Order of two Bloch levels at k = (0, 1, 0) in a face-centred orthorhombic lattice with space group F222

A particle in the infinite continuum has H = −∇² + V, with

V = −4 C₁ + 1.5 C₂
C₁ = sin x sin y sin z
C₂ = cos 3x cos y cos z

The coordinates are the phases bᵢ·r of the conventional cell's reciprocal basis, so ∇² = ∂x² + 1.5∂y² + 2∂z², with energies in units of ħ²b₁²/2m. Reciprocal vectors G = (h, j, l) have integer entries that are all even or all odd, and |G|² = h² + 1.5j² + 2l².

At Bloch vector k = (0, 1, 0), sector A is even under (x, y, z) → (−x, y, −z), and odd under (−x, −y, z). Sector B is even under (−x, −y, z) and (−x, y, −z). Bound their lowest levels, E_A and E_B, and Δ = E_B − E_A.

Bounds and percentage ranges are rounded outwards (lower limits down, upper ones up). Percentages and bounds on Δ come from the printed numbers.

Term by term V ≥ −(4×1 + 1.5×1) = −5.5, and subdividing the cell proves V ≥ v = −4.01.

Sector A has symmetrized waves of kinetic energy 1.5, 3, 5.5, …, of which nine are needed.

function | kinetic energy t | mean square
f₁ = sin y | 1.5 | 1/2
f₂ = sin x sin z | 3 | 1/4
f₃ = cos 2x sin y | 5.5 | 1/4
f₄ = sin x cos 2y sin z | 9 | 1/8
f₅ = sin y cos 2z | 9.5 | 1/4
f₆ = sin 2x cos y sin 2z | 13.5 | 1/8
f₇ = cos 2x sin y cos 2z | 13.5 | 1/8
f₈ = cos 3x sin 2y cos z | 17 | 1/8
f₉ = sin 4x cos y sin 2z | 25.5 | 1/8

C₁f₁ = (1/2) f₂ − (1/2) f₄
C₂f₁ = (1/2) f₈
Vf₁ = −2 f₂ + 2 f₄ + 0.75 f₈
C₁f₂ = (1/4) f₁ − (1/4) f₃ − (1/4) f₅ + (1/4) f₇
C₂f₂ = −(1/4) f₆ + (1/4) f₉
Vf₂ = −f₁ + f₃ + f₅ − 0.375 f₆ − f₇ + 0.375 f₉

So f₁ has energy θ = 1.5, and squared couplings (after normalization) w₂ = 2²/2 = 2, w₄ = 2²/4 = 1 and w₈ = 0.75²/4 = 0.140625. Orthogonal to f₁ and f₂, H ≥ t + v ≥ 5.5 − 4.01 = 1.49. So E = 0.17 is a lower bound if the Schur complement of H − E on f₁ and f₂ is nonnegative. Each other function lowers that by at most the product of its couplings over t + v − E, which leaves 1/2 × [[a, b], [b, c]], with
a = 1.33 − 1/4.82 − 0.140625/12.82 ≥ 1.111
c = 1.415 − 0.5/1.32 − 0.5/5.32 − (73/256)/9.32 − (9/256)/21.32 ≥ 0.909
b = −1
As a > 0 and ac ≥ b², E_A ≥ 0.17. From above, f₁ + u f₂ has energy (1.5 − 2 u + 1.5 u²)/(1 + 0.5 u²), and u = 0.85 gives E_A ≤ 0.65.

Sector B starts at t = 1.5, 3, 5.5, …, of which 15 are needed.

function | t | mean square
g₁ = cos y | 1.5 | 1/2
g₂ = cos 2x cos y | 5.5 | 1/4
g₃ = sin x sin 2y sin z | 9 | 1/8
g₄ = cos y cos 2z | 9.5 | 1/4
g₅ = cos 3x cos z | 11 | 1/4
g₆ = cos 2x cos y cos 2z | 13.5 | 1/8
g₇ = sin 2x sin y sin 2z | 13.5 | 1/8
g₈ = cos 3y | 13.5 | 1/2
g₉ = cos 3x cos 2y cos z | 17 | 1/8
g₁₀ = cos 2x cos 3y | 17.5 | 1/4
g₁₁ = cos 3y cos 2z | 21.5 | 1/4
g₁₂ = sin 4x sin y sin 2z | 25.5 | 1/8
g₁₃ = cos 2x cos 3y cos 2z | 25.5 | 1/8
g₁₄ = sin 2x sin 3y sin 2z | 25.5 | 1/8
g₁₅ = sin 4x sin 3y sin 2z | 37.5 | 1/8

C₁g₁ = (1/2) g₃
C₂g₁ = (1/2) g₅ + (1/2) g₉
Vg₁ = −2 g₃ + 0.75 g₅ + 0.75 g₉
C₁g₃ = (1/8) g₁ − (1/8) g₂ − (1/8) g₄ + (1/8) g₆ − (1/8) g₈ + (1/8) g₁₀ + (1/8) g₁₁ − (1/8) g₁₃
C₂g₃ = −(1/8) g₇ + (1/8) g₁₂ − (1/8) g₁₄ + (1/8) g₁₅
Vg₃ = −0.5 g₁ + 0.5 g₂ + 0.5 g₄ − 0.5 g₆ − 0.1875 g₇ + 0.5 g₈ − 0.5 g₁₀ − 0.5 g₁₁ + 0.1875 g₁₂ + 0.5 g₁₃ − 0.1875 g₁₄ + 0.1875 g₁₅

Here θ = 1.5, and w₃ = 2²/4 = 1, w₅ = 0.75²/2 = 0.28125 and w₉ = 0.75²/4 = 0.140625. Keeping g₁ and g₃, with E = −1.02 below 3 − 4.01:
a = 2.52 − 0.28125/8.01 − 0.140625/14.01 ≥ 2.474
c = 2.505 − 0.125/2.51 − 0.125/6.51 − (329/1024)/10.51 − 0.125/14.51 − 0.125/18.51 − (41/512)/22.51 − (9/1024)/34.51 ≥ 2.386
b = −0.5
As a > 0 and ac ≥ b², E_B ≥ −1.02. From above, g₁ + u g₃ has energy (1.5 − u + 2.25 u²)/(1 + 0.25 u²), and u = 0.26 gives E_B ≤ 1.37.

So far −1.67 ≤ Δ ≤ 1.2, which leaves the order open. Now let P project on a sector's n functions of least kinetic energy, listed above or not. Ritz's upper bound ignores the rest. Schur's lower bound keeps the couplings to them, but lowers V to −4.01 among them. Aronszajn's lowers W = V + 4.01 ≥ 0 to WP(PWP)⁻¹PW, and also bounds the second level, which Temple's inequality needs.

sector | n | Ritz (upper) | Schur | Aronszajn | Temple | (upper − best lower)/splitting | time
A | 1 | 1.50 | −1.68 | −1.25 | no bound | 305% | 5 ms
A | 3 | 0.60 | 0.32 | 0.35 | 0.03 | 28% | 5 ms
A | 7 | 0.451 | 0.416 | 0.418 | 0.326 | 3.7% | 5 ms
A | 16 | 0.4264 | 0.4249 | 0.4249 | 0.4159 | 0.17% | 6 ms
A | 40 | 0.4251330 | 0.4251284 | 0.4251284 | 0.4250645 | 0.00051% | 9 ms
B | 1 | 1.50 | −1.02 | −1.02 | no bound | 280% | 4 ms
B | 3 | 1.50 | 1.16 | 1.20 | 0.44 | 33% | 4 ms
B | 7 | 1.338 | 1.320 | 1.321 | 1.211 | 1.9% | 5 ms
B | 16 | 1.32597 | 1.32542 | 1.32543 | 1.31835 | 0.060% | 6 ms
B | 40 | 1.325516 | 1.325504 | 1.325504 | 1.325216 | 0.0013% | 9 ms

Hence 0.9003710 ≤ Δ ≤ 0.9003876, and A is lower. Among all the levels at this k (uncertified), E_A is band 1 and E_B is band 2.

First-order perturbation theory gives Δ = 0, missing the splitting. Second order gives 1.5 − 2/1.5 − 1/7.5 − 0.140625/15.5 ≈ 0.02426 for A, which is provably too low, by about 45% of |Δ|. For B it gives 1.5 − 1/7.5 − 0.28125/9.5 − 0.140625/15.5 ≈ 1.32799, which is provably too high, by 0.27% to 0.28% of |Δ|.

Against E_B ≈ 1.32551, at n = 7 the Ritz value, 1.33760, is 0.01209 too high and the Schur bound, 1.32083, is 0.00468 too low. The omitted part of the state has mean kinetic energy 17 and mean potential 0.2 (uncertified), where the bound assumes −4.01. Giving every omitted function the least of their kinetic energies, 13.5, makes the Schur bound 1.31408, which multiplies its error by 2.4. Using the floor −5.5 instead makes the Schur bound 1.31816, which multiplies its error by 1.6.